Frustrating spins 2 on a doubly bridged pair of triangles

All 6 sites have spin s = 2. H = Σ J Sᵢ·Sⱼ over 8 bonds:
J = 1 on 1–2, 1–3, 4–6, 5–6
J = −1 on 2–5, 3–4
J = x on 2–3, 4–5
As x rises from 0, bound the first point x* at which the ground state's total spin changes.

Bounds are rounded outwards (lower ones down, upper ones up), and the intercepts and slopes of the states' lines are rounded up. Percentages come from the printed bounds.

Write H = A + xB. For x ≤ 0, Lieb–Mattis applies to the sublattices {1,6} and {2,3,4,5}, of spins 2×2 = 4 and 4×2 = 8, so S = 4. Let E be the lowest energy with S = 4, and F that of the other 12 sectors. Certified diagonalization (0.1 s) gives, at x = 0:
S | multiplets | energy ≥ | slope ⟨B⟩ ≤
0 | 65 | −18.715 | −4.730
1 | 180 | −20.763 | −2.371
2 | 260 | −22.828 | 0.549
3 | 295 | −24.901 | 3.999
4 | 285 | −26.981 | 8.000
5 | 240 | −24.306 | 8.000
6 | 180 | −21.155 | 8.000
7 | 120 | −17.500 | 8.000
The 5 sectors left out have energy ≥ −13.361.

Split B into solvable pieces:
  S₂·S₃ ≥ −2×(2 + 1) = −6; likewise S₄·S₅
So B ≥ −2×6 = −12. By Weyl, F ≥ −24.901 − 12x while E's state at x = 0 gives E ≤ −26.98 + 8x, so x* ≥ 2.079/20 ≥ 0.103.

E and F are concave, so they lie above their chords and below their states' lines ⟨A⟩ + x⟨B⟩. The spin holds while one of E's lines is under F's chords, and has changed once one of F's lines is under E's chords. A coarse scan first finds the spin changed at x = 1, so start there.
x = 1: E ≥ −18.982 with line −26.965 + 7.984x, and F ≥ −23.847 (S = 0) with line −18.472 − 5.373x.
  −26.98 + 8x minus F's chord is −2.079 at 0 and 4.867 at 1, so x* ≥ 1×2.079/6.946 ≥ 0.29.
  S = 3's line from x = 0, −24.9 + 3.999x, minus E's chord is 2.081 at 0 and −1.919 at 1, so x* ≤ 1×2.081/4 ≤ 0.521.
x = 0.4: E ≥ −23.781 with line −26.979 + 8x, and F ≥ −23.301 (S = 3) with line −24.899 + 3.998x.
  [0, 0.4] is safe: at worst, at 0.4, −23.780 < −23.301.
  −26.98 + 8x minus F's chord is −0.479 at 0.4 and 4.867 at 1, so x* ≥ 0.4 + 0.6×0.479/5.346 ≥ 0.453.
x = 0.55: E ≥ −22.581 with line −26.979 + 7.999x, and F ≥ −22.702 (S = 3) with line −24.899 + 3.997x.
  −26.98 + 8x minus F's chord is −0.479 at 0.4 and 0.122 at 0.55, so x* ≥ 0.4 + 0.15×0.479/0.601 ≥ 0.5195.
  −24.899 + 3.997x minus E's chord is 0.4808 at 0.4 and −0.11965 at 0.55, so x* ≤ 0.4 + 0.15×0.4808/0.60045 ≤ 0.5202.

So 0.5195 ≤ x* ≤ 0.5202. The width is 0.13% of the lower end, and Weyl's bound reached 20% of that end. To first order in x, S = 3 would cross at (−24.901 + 26.981)/(8 − 3.999) ≈ 0.520. Classical spins start to cant near 0.500. Further diagonalization finds a ground state with S = 3 at x = 0.522; S = 0 at x = 1; S = 1 at x = 1.5; S = 2 at x = 2; S = 3 at x = 3; S = 0 at x = 5 and 10.